Barta's bound for the XY model on a 14-site fragment of the square lattice

For 14 spins 1/2, H = Σ (SᵢˣSⱼˣ + SᵢʸSⱼʸ) over 18 bonds: 1–2, 1–3, 2–4, 3–4, 3–5, 4–6, 5–6, 5–7, 6–8, 7–8, 7–10, 8–11, 9–10, 10–11, 10–13, 11–12, 11–14, 13–14. Bound the lowest energy E with total Sᶻ = 0, and the step from E to the lowest energy with Sᶻ = 1.

Bounds are rounded outwards (lower ones down, upper ones up) unless marked “about”, and the stars' minima are rounded down. Errors and the step's range come from the printed bounds.

Rotating the sublattice {1,4,5,8,10,12,14} by π about z (Marshall) makes every exchange element −1/2, so E ≥ min Hψ/ψ for any ψ > 0 on the 3432 configurations with 7 spins down. If a counts antiparallel bonds, ψ = 1 has Hψ/ψ = −0.5a. As a is at most 18 and averages 18×2×7×7/(14×13) = 126/13, −9 ≤ E ≤ −4.846.

Take ψ = tᵃ with t = 1.14. Exchanging an antiparallel bond's spins adds −½t^(the change in a) to the diagonal energy. The worst configuration at each a:
a | configurations | down spins of the worst | Hψ/ψ
18 | 2 | {2,3,6,7,9,11,13} | −½(2t⁻² + 4t⁻³ + 9t⁻⁴ + 2t⁻⁵ + t⁻⁶) ≥ −5.531
16 | 12 | {1,4,5,8,9,11,13} | −½(1 + 2t⁻¹ + 7t⁻² + 2t⁻³ + 4t⁻⁴) ≥ −5.930
15 | 20 | {1,4,5,8,10,11,13} | −½(2t + 2 + t⁻¹ + 3t⁻² + 2t⁻³ + 5t⁻⁴) ≥ −5.888
14 | 82 | {2,3,5,8,9,11,13} | −½(5 + 4t⁻¹ + 5t⁻²) ≥ −6.179
13 | 148 | {2,3,5,8,10,11,13} | −½(2t + 5 + 3t⁻¹ + 3t⁻²) ≥ −6.110
12 | 316 | {1,4,6,7,10,12,13} | −½(2t² + 2t + 5 + 2t⁻¹ + t⁻²) ≥ −6.202
11 | 544 | {1,3,6,8,10,11,13} | −½(2t² + 3t + 6) ≥ −6.010
10 | 706 | {2,4,5,7,10,12,13} | −½(t⁴ + 3t² + 2t + 4) ≥ −5.934
9 | 680 | {1,2,5,7,10,12,13} | −½(t⁴ + t³ + 3t² + 3t + 1) ≥ −5.745
8 | 496 | {1,3,5,7,10,12,13} | −½(3t⁴ + 3t² + 2t) ≥ −5.623
7 | 260 | {1,2,7…11} | −½(3t⁴ + 2t³ + t² + t) ≥ −5.235
6 | 114 | {1,3,5,7,9,10,13} | −½(t⁶ + 3t⁴ + 2t²) ≥ −4.931
5 | 36 | {1,2,3,4,9,10,13} | −½(3t⁴ + t³ + t²) ≥ −3.925
4 | 8 | {1,3…8} | −½(2t⁵ + t + 1) ≥ −2.996
3 | 8 | {1…6,9} | −½(2t⁴ + t³) ≥ −2.430
So E ≥ −6.202. Raising t worsens the row a = 12, and lowering it a = 14. Numerically, those values of a hold 19% and 11% of the true state's weight.

For comparison, a star of d bonds with Sᶻ = m has its lowest level at −Δ/4 − ½√((d+1)²/4 + (Δ² − 1)m²) if |m| ≤ (d − 1)/2, where Δ = 0 is the zz coupling. Its polarized states, at Δd/4, lie higher. H is the sum of the stars of 1, 2, 3 and 4 bonds around {1,4,5,8,10,12,14}, with the minima −2/4, −½√(1.5² − 1×0.5²), −4/4 and −½√(2.5² − 1×0.5²), so E ≥ −0.5 − 2×0.708 − 3×1 − 1.225 = −6.141.

The eigenvector certifies −5.38800 ≤ E ≤ −5.38799. Barta's and Rayleigh's bounds, each optimized, with parameters counted after symmetry and errors relative to that upper end:
  tᵃ (1 parameter): −6.196 (15%) and −5.220 (3.1%)
  a factor per bond (12 parameters): −5.911 (9.7%) and −5.263 (2.3%)
  + pairs at distance 2 (24 parameters, 0.4 s): −5.599 (3.9%) and −5.349 (0.72%)
  + all pairs (42 parameters, 0.4 s): −5.510 (2.3%) and −5.3840 (0.074%)
Rayleigh's best t is about 1.192, and at its unrounded value Barta's bound is about −6.3.

With 6 spins down, such functions give [−5.388, −5.2685]. So by them alone the step lies between −5.388 + 5.384 = −0.004 and −5.2685 + 5.51 = 0.2415, which doesn't even show its sign. That sector's eigenvector certifies [−5.27285, −5.27284], and the two eigenvectors narrow the difference to [0.11514, 0.11516].